Adsorbed layer on the square lattice, with a hard core, V₇, V₈ and V₉

The infinite square lattice consists of the integer points (x, y), with metric R² = x² + y². Each site has an occupation n = 0 or 1, and H = Σ V nᵢnⱼ, counting each pair once, with couplings labelled by symmetry class. No two particles may form a pair of class 1, 2, 3, 4, 5 or 6. The particles model adatoms on the hollow sites of an fcc(100) face, ignoring any lower symmetry of the substrate.

class | R² | example | pairs per site
1 | 1 | (0,0) to (1,0) | 2
2 | 2 | (0,0) to (1,1) | 2
3 | 4 | (0,0) to (2,0) | 2
4 | 5 | (0,0) to (2,1) | 4
5 | 8 | (0,0) to (2,2) | 2
6 | 9 | (0,0) to (3,0) | 2
7 | 10 | (0,0) to (3,1) | 4
8 | 13 | (0,0) to (3,2) | 4
9 | 16 | (−3,0) to (1,0) | 2

Bound the least energy per site E₀ at each coverage θ from 0 to close packing, for (V₇, V₈, V₉) = (20, −13, −20), (4, −3, 2), (3, −1, 2), (4, 2, 3), (6, 1, −1), (4, 3, −1), (6, 1, 2), (5, 1, 3) and (4, 3, 2).

With spatial averages θ = ⟨n⟩ and P = ⟨nᵢnⱼ⟩, the energy per site is E = 4V₇P₇ + 4V₈P₈ + 2V₉P₉. An inequality that holds in every state of a small cluster can be averaged over all the cluster's symmetry images. That makes it a linear constraint on these moments in any configuration, periodic or not. Below, a, b, c, … are the values on a cluster's sites, in order, and brackets give the classes of their pairs. Coexisting domains of two structures attain the chord between their points (θ, E). Kanamori's method proves a chord to be E₀ by writing E minus the chord as a sum of nonnegative terms.

For (20, −13, −20), E = 80P₇ − 52P₈ − 40P₉. A search of periodic cells suggests these structures, with moments (θ, P₇, P₈, P₉):
I: the empty lattice; (0, 0, 0, 0); E = 0
II: particles only where 3x + 2y ≡ 0 mod 12 (12-site cell); (1/12, 0, 1/24, 1/24); E = −23/6
III: particles only where 3x − y ≡ 0 mod 10 (10-site √10×√10 cell); (1/10, 1/20, 0, 0); E = 4

On the 5-site cluster a (1,0), b (2,0), c (0,1), d (0,2), e (3,3) [ab, ac, ad, bc, bd, cd excluded; be, de in class 7; ae, ce in 8], L₁ = ⟨e(1−a)(1−b)(1−c)(1−d)⟩ = θ − 2P₇ − 2P₈ ≥ 0.
On the 6-site cluster a (0,−3), b (−2,0), c (−1,0), d (1,0), e (2,0), f (0,1) [bc, bd, bf, cd, ce, cf, de, df, ef excluded; ac, ad in 7; ab, ae in 8; af in 9], ⟨a(1−c)(1−d)(1−e)(1−f) + a(1−b)(1−c)(1−d)(1−f)⟩ = 2θ − 4P₇ − 2P₈ − 2P₉, so L₂ = θ − 2P₇ − P₈ − P₉ ≥ 0.
Chord I–II is exact, as E + 46θ = 6L₁ + 40L₂ + 172P₇ ≥ 0.
On a (0,−1), b (1,−1), c (−1,0), d (0,0), e (1,0), f (2,0), g (−1,1), k (0,1), l (1,1), m (2,1), o (0,2), p (1,2) [62 pairs excluded; ap, bo, cm, fg in 7], the integer N = a+b+c+d+e+f+g+k+l+m+o+p has ⟨N⟩ = 12θ and ⟨N²⟩ = 12θ + 8P₇, so (N−1)(N−2) ≥ 0 gives L₃ = 1 − 12θ + 4P₇ ≥ 0.
Chord II–III is exact, as E − (470θ − 43) = 6L₁ + 40L₂ + 43L₃ ≥ 0.
Also 1/10 − θ = (1/5)L₁ + (1/10)L₃ + (2/5)P₈, so III is close-packed.

So at chemical potential μ the ground state has θ = 1/12 for −46 < μ < 470. A linear program at fixed θ also bounds E₀, starting from the range that the one-site moment leaves each term alone (Fréchet's inequalities). The table gives its bound at the θ of II and III as larger clusters are admitted, and the worst gap there, relative to |E| = 4 of III.

θ | 1/12 | 1/10 | gap
each term alone (Fréchet) | −23/3 | −46/5 | 330%
plus L on ≤ 5 sites | −11/2 | −33/5 | 265%
plus L on ≤ 6 sites | −23/6 | −23/5 | 215%
plus L on ≤ 12 sites | −23/6 | 4 | 0

For (4, −3, 2), E = 16P₇ − 12P₈ + 4P₉. The candidates are:
I: θ = 0, E = 0
IV: particles only where 3x + 2y ≡ 0 mod 13 (13-site √13×√13 cell); (1/13, 0, 1/26, 0); E = −6/13
II: θ = 1/12, E = −1/3
V: particles only where 3x − y ≡ 0 mod 11 (11-site cell); (1/11, 1/44, 1/44, 0); E = 1/11
III: θ = 1/10, E = 4/5

Chord I–IV is exact, as E + 6θ = 6L₁ + 28P₇ + 4P₉ ≥ 0.
On a (1,−1), b (0,0), c (1,0), d (2,0), e (−1,1), f (0,1), g (1,1), k (2,1), l (3,1), m (0,2), o (1,2), p (2,2), r (1,3) [68 pairs excluded; am, ap, bl, br, de, dr, ep, lm in 7; ar, el in 9], N = a+b+c+d+e+f+g+k+l+m+o+p+r has ⟨N⟩ = 13θ and ⟨N²⟩ = 13θ + 16P₇ + 4P₉, so (N−1)(N−2) ≥ 0 gives L₄ = 1 − 13θ + 8P₇ + 2P₉ ≥ 0.
Chord IV–II is exact, as E − (20θ − 2) = 6L₁ + 2L₄ + 12P₇ ≥ 0.
Chord II–V is exact, as E − (56θ − 5) = 6L₁ + 3L₃ + 2L₄ ≥ 0.
Chord V–III is exact, as E − (78θ − 7) = 6L₁ + 7L₃ + 4P₉ ≥ 0.
So θ = 1/13 for −6 < μ < 20, θ = 1/12 for 20 < μ < 56 and θ = 1/11 for 56 < μ < 78. At θ = 1/10 the linear program's bound, with Fréchet's inequalities always kept, drops from 4/5 to 2/5 without L₃. No other single L matters there.

For (3, −1, 2), E = 12P₇ − 4P₈ + 4P₉. The candidates are:
I: θ = 0, E = 0
IV: θ = 1/13, E = −2/13
V: θ = 1/11, E = 2/11
III: θ = 1/10, E = 3/5

Chord I–IV is exact, as E + 2θ = 2L₁ + 16P₇ + 4P₉ ≥ 0.
Chord IV–V is exact, as E − (24θ − 2) = 2L₁ + 2L₄ ≥ 0.
Chord V–III is exact, as E − (46θ − 4) = 2L₁ + 4L₃ + 4P₉ ≥ 0.
So θ = 1/13 for −2 < μ < 24 and θ = 1/11 for 24 < μ < 46. At θ = 1/10 the linear program's bound drops from 3/5 to 2/5 without L₃. No other single L matters there.

For (4, 2, 3), E = 16P₇ + 8P₈ + 6P₉. The candidates are:
I: θ = 0, E = 0
VI: particles only where 4x − y ≡ 0 mod 15 (15-site cell); (1/15, 0, 0, 0); E = 0
V: θ = 1/11, E = 6/11
III: θ = 1/10, E = 4/5

Chord I–VI is exact, as E = 16P₇ + 8P₈ + 6P₉ ≥ 0.
On a (0,−1), b (1,−1), c (2,−1), d (−1,0), e (0,0), f (1,0), g (2,0), k (3,0), l (−1,1), m (0,1), o (1,1), p (2,1), r (3,1), s (0,2), t (1,2), u (2,2), v (1,3), add these lines, whose means follow the arrows:
  v − (a + b + c + d + e + f + g + k + l + m + o + p + r + s + t + u) → −15θ
  ak + at + bs + bu + cd + ct + dp + er + gl + km + lu + rs − (ev + gv) → 10P₇
  ar + au + cl + cs + du + ks → 6P₈
  dk + lr − bv → P₉
  dr + kl − (av + cv) → 0, in a further class 10, with R² = 17
Over 50 allowed states the least sum is −1, so L₅ = 1 − 15θ + 10P₇ + 6P₈ + P₉ ≥ 0.
On the sites of L₅, add:
  v − (a + b + c + d + e + f + g + k + l + m + o + p + r + s + t + u) → −15θ
  2(ak + cd) + at + bs + bu + ct + dp + er + gl + km + lu + rs − (ev + gv) → 12P₇
  ar + au + cl + cs + du + ks − (dv + kv) → 4P₈
  2dk + lr − bv → 2P₉
  dr + kl − (av + cv) → 0, in class 10
Over 50 allowed states the least sum is −1, so L₆ = 1 − 15θ + 12P₇ + 4P₈ + 2P₉ ≥ 0.
Chord VI–V is exact, as E − ((45/2)θ − 3/2) = L₅ + (1/2)L₆ + 4P₉ ≥ 0.
Chord V–III is exact, as E − (28θ − 2) = (2/3)L₃ + (4/3)L₅ + (14/3)P₉ ≥ 0.
So θ = 1/15 for 0 < μ < 45/2 and θ = 1/11 for 45/2 < μ < 28.

For (6, 1, −1), E = 24P₇ + 4P₈ − 2P₉. The candidates are:
I: θ = 0, E = 0
VII: particles only at (0,0), with periods (4,0), (0,4) (16-site 4×4 cell); (1/16, 0, 0, 1/16); E = −1/8
II: θ = 1/12, E = 1/12
III: θ = 1/10, E = 6/5

Chord I–VII is exact, as E + 2θ = 2L₂ + 28P₇ + 6P₈ ≥ 0.
On a (−1,−1), b (0,−1), c (1,−1), d (2,−1), e (−1,0), f (0,0), g (1,0), k (2,0), l (3,0), m (−1,1), o (0,1), p (1,1), r (2,1), s (−1,2), t (0,2), u (1,2), v (2,2), w (0,3), add:
  l + w − 2(a + b + c + d + e + f + g + k + m + o + p + r + s + t + u + v) → −30θ
  3(bl + ew) + 2(ak + at + bs + bu + ct + cv + de + du + er + km + mv + rs) − (gw + lo) → 28P₇
  2(ar + au + bv + cs + dm + dt + ev + ks) − (kw + lt) → 14P₈
  −(bw + el) → −2P₉
  al + aw − (cw + lm) → 0, in class 10
  2(av + ds) − 4lw → 0, in a further class 11, with R² = 18
Over 63 allowed states the least sum is −2, so L₇ = 1 − 15θ + 14P₇ + 7P₈ − P₉ ≥ 0.
Chord VII–II is exact, as E − (10θ − 3/4) = (5/4)L₂ + (3/4)L₇ + 16P₇ ≥ 0.
On a (0,−1), b (1,−1), c (−1,0), d (0,0), e (1,0), f (2,0), g (−1,1), k (0,1), l (1,1), m (2,1), o (0,2), p (1,2), r (2,2) [70 pairs excluded; ap, bo, br, cm, fg, gr in 7; ar, cr in 8], N = a+b+c+d+e+f+g+k+l+m+o+p+r has ⟨N⟩ = 13θ and ⟨N²⟩ = 13θ + 12P₇ + 4P₈, so (N−1)(N−2) ≥ 0 gives L₈ = 1 − 13θ + 6P₇ + 2P₈ ≥ 0.
Chord II–III is exact, as E − (67θ − 11/2) = 2L₂ + (5/2)L₃ + 3L₈ ≥ 0.
So θ = 1/16 for −2 < μ < 10 and θ = 1/12 for 10 < μ < 67. At θ = 1/10 the linear program's bound drops from 6/5 to 1 without L₂. No other single L matters there.

For (4, 3, −1), E = 16P₇ + 12P₈ − 2P₉. The candidates are:
I: θ = 0, E = 0
VII: θ = 1/16, E = −1/8
VIII: particles only where 3x − y ≡ 0 mod 12 (12-site cell); (1/12, 1/48, 0, 1/24); E = 1/4
III: θ = 1/10, E = 4/5

Chord I–VII is exact, as E + 2θ = 2L₂ + 20P₇ + 14P₈ ≥ 0.
Chord VII–VIII is exact, as E − (18θ − 5/4) = (3/4)L₂ + (5/4)L₇ + 4P₈ ≥ 0.
Chord VIII–III is exact, as E − (33θ − 5/2) = (9/2)L₂ + (5/2)L₅ + (3/2)P₈ ≥ 0.
So θ = 1/16 for −2 < μ < 18 and θ = 1/12 for 18 < μ < 33. At θ = 1/10 the linear program's bound drops from 4/5 to 3/5 without L₂. No other single L matters there.

For (6, 1, 2), E = 24P₇ + 4P₈ + 4P₉. The candidates are:
I: θ = 0, E = 0
VI: θ = 1/15, E = 0
IV: θ = 1/13, E = 2/13
II: θ = 1/12, E = 1/3
V: θ = 1/11, E = 7/11
III: θ = 1/10, E = 6/5

Chord I–VI is exact, as E = 24P₇ + 4P₈ + 4P₉ ≥ 0.
Chord VI–IV is exact, as E − (15θ − 1) = L₆ + 12P₇ + 2P₉ ≥ 0.
Chord IV–II is exact, as E − (28θ − 2) = L₄ + L₆ + 4P₇ ≥ 0.
Chord II–V is exact, as E − (40θ − 3) = L₃ + L₄ + L₆ ≥ 0.
Chord V–III is exact, as E − (62θ − 5) = (13/3)L₃ + (2/3)L₅ + (10/3)P₉ ≥ 0.
So θ = 1/15 for 0 < μ < 15, θ = 1/13 for 15 < μ < 28, θ = 1/12 for 28 < μ < 40 and θ = 1/11 for 40 < μ < 62.

For (5, 1, 3), E = 20P₇ + 4P₈ + 6P₉. The candidates are:
I: θ = 0, E = 0
VI: θ = 1/15, E = 0
IV: θ = 1/13, E = 2/13
V: θ = 1/11, E = 6/11
III: θ = 1/10, E = 1

Chord I–VI is exact, as E = 20P₇ + 4P₈ + 6P₉ ≥ 0.
Chord VI–IV is exact, as E − (15θ − 1) = L₆ + 8P₇ + 4P₉ ≥ 0.
Chord IV–V is exact, as E − (28θ − 2) = L₄ + L₆ + 2P₉ ≥ 0.
Chord V–III is exact, as E − (50θ − 4) = (10/3)L₃ + (2/3)L₅ + (16/3)P₉ ≥ 0.
So θ = 1/15 for 0 < μ < 15, θ = 1/13 for 15 < μ < 28 and θ = 1/11 for 28 < μ < 50.

For (4, 3, 2), E = 16P₇ + 12P₈ + 4P₉. The candidates are:
I: θ = 0, E = 0
VI: θ = 1/15, E = 0
III: θ = 1/10, E = 4/5

Chord I–VI is exact, as E = 16P₇ + 12P₈ + 4P₉ ≥ 0.
Chord VI–III is exact, as E − (24θ − 8/5) = (8/5)L₅ + (12/5)P₈ + (12/5)P₉ ≥ 0.
So θ = 1/15 for 0 < μ < 24.

The searches whose results were kept took 0.9 s, with candidate clusters and inequalities already listed.